A Schur complement for the Bose–Hubbard model on a square

The bonds ⟨ij⟩ are 1–2, 1–4, 2–3, 3–4. N bosons have H = −Σ t(bᵢ†bⱼ + bⱼ†bᵢ) + Σ U nᵢ(nᵢ − 1)/2. Enclose the lowest eigenvalue E₀ for
  (a) N = 3; t = 1; U = 3
  (b) N = 3; t = 1; U = 2
  (c) N = 3; t = 1; U = 6

Bounds, including intermediate ones, are rounded outwards (lower ones down, upper ones up). Percentages come from the rounded numbers as printed.

(a) Use the symmetric wavefunction ψ of the N positions, labelled by the sites' occupations. A hop from a site with n bosons then carries a factor n. No off-diagonal element is positive, so by Perron–Frobenius some ground state is nonnegative and has every symmetry. Up to the site permutations (1 2 3 4) and (1 3), the amplitudes (with their weights) are ψ₁ on 3000 (4), ψ₂ on 2100 (24), ψ₃ on 2010 (12), ψ₄ on 1110 (24). The weight w counts the configurations that share an amplitude, times N!/Π nᵢ!. H is symmetric for the squared norm Σ wψ², and ⟨H⟩ = Σ wψ(Hψ)/Σ wψ². On the amplitudes, H acts as
  (Hψ)₁ = 9ψ₁ − 6ψ₂
  (Hψ)₂ = −ψ₁ + ψ₂ − ψ₃ − 2ψ₄
  (Hψ)₃ = −2ψ₂ + 3ψ₃ − 4ψ₄
  (Hψ)₄ = −2ψ₂ − 2ψ₃ − 2ψ₄

Single out ψ₄, which has the lowest diagonal entry. Call its index a, and write Hₐₖ for the coefficient of ψₖ in (Hψ)ₐ. The block Q of the other amplitudes has no positive off-diagonal element. So for any positive vector u, it exceeds the diagonal matrix of the ratios dₖ = (Qu)ₖ/uₖ by a sum of squares. Eliminating those amplitudes then proves H ≥ E, if E is below every dₖ and Σₖ HₐₖHₖₐ/(dₖ − E) ≤ Hₐₐ − E. With u = (1, …, 1) the ratios are 3, −1, 1, and E = −4.57 passes:
  4/(−1 + 4.57) + 8/(1 + 4.57) ≤ 2.5568 ≤ −2 + 4.57 = 2.57.

With u = (3, 6, 8) the ratios are −3, −5/6, 3/2, and E = −4.46 passes:
  4/(−5/6 + 4.46) + 8/(3/2 + 4.46) ≤ 2.4453 ≤ −2 + 4.46 = 2.46.

For an upper bound, ψ = (2, 5, 6, 9) has Hψ = (−12, −21, −28, −40) and ⟨H⟩ = (−96 − 2520 − 2016 − 8640)/(16 + 600 + 432 + 1944) = −1659/374 ≤ −4.4358. Second-order perturbation theory, Hₐₐ − Σₖ HₐₖHₖₐ/(Hₖₖ − Hₐₐ), gives −2 − 4/3 − 8/5 ≈ −4.933, provably too low.

Hence −4.46 ≤ E₀ ≤ −4.4358, a gap of 0.55% of the trial energy's depth below the best unsymmetrized configuration (at 0). Numerically (uncertified) E₀ ≈ −4.4388, so the lower bound has 88% of the slack.

(b) Now
  (Hψ)₁ = 6ψ₁ − 6ψ₂
  (Hψ)₂ = −ψ₁ − ψ₃ − 2ψ₄
  (Hψ)₃ = −2ψ₂ + 2ψ₃ − 4ψ₄
  (Hψ)₄ = −2ψ₂ − 2ψ₃ − 2ψ₄

Single out ψ₄. With u = (1, …, 1) the ratios are 0, −2, 0, and E = −4.97 passes:
  4/(−2 + 4.97) + 8/(0 + 4.97) ≤ 2.9565 ≤ −2 + 4.97 = 2.97.

With u = (4, 6, 7) the ratios are −3, −11/6, 2/7, and E = −4.87 passes:
  4/(−11/6 + 4.87) + 8/(2/7 + 4.87) ≤ 2.8690 ≤ −2 + 4.87 = 2.87.

For an upper bound, ψ = (3, 5, 6, 8) has Hψ = (−12, −25, −30, −38) and ⟨H⟩ = (−144 − 3000 − 2160 − 7296)/(36 + 600 + 432 + 1536) = −150/31 ≤ −4.8387. Second-order perturbation theory gives −2 − 2 − 2 = −6, provably too low.

Hence −4.87 ≤ E₀ ≤ −4.8387, a gap of 0.65% of the trial energy's depth below the best unsymmetrized configuration (at 0). Numerically E₀ ≈ −4.8414, so the lower bound has 91% of the slack.

(c) Now
  (Hψ)₁ = 18ψ₁ − 6ψ₂
  (Hψ)₂ = −ψ₁ + 4ψ₂ − ψ₃ − 2ψ₄
  (Hψ)₃ = −2ψ₂ + 6ψ₃ − 4ψ₄
  (Hψ)₄ = −2ψ₂ − 2ψ₃ − 2ψ₄

Single out ψ₄. With u = (1, …, 1) the ratios are 12, 2, 4, and E = −3.74 passes:
  4/(2 + 3.74) + 8/(4 + 3.74) ≤ 1.7305 ≤ −2 + 3.74 = 1.74.

With u = (1, 3, 4) the ratios are 0, 7/3, 9/2, and E = −3.66 passes:
  4/(7/3 + 3.66) + 8/(9/2 + 3.66) ≤ 1.6479 ≤ −2 + 3.66 = 1.66.

For an upper bound, ψ = (1, 4, 6, 12) has Hψ = (−6, −15, −20, −44) and ⟨H⟩ = (−24 − 1440 − 1440 − 12672)/(4 + 384 + 432 + 3456) = −3894/1069 ≤ −3.6426. Second-order perturbation theory gives −2 − 2/3 − 1 ≈ −3.667, provably too low.

Hence −3.66 ≤ E₀ ≤ −3.6426, a gap of 0.48% of the trial energy's depth below the best unsymmetrized configuration (at 0). Numerically E₀ ≈ −3.6440, so the lower bound has 92% of the slack.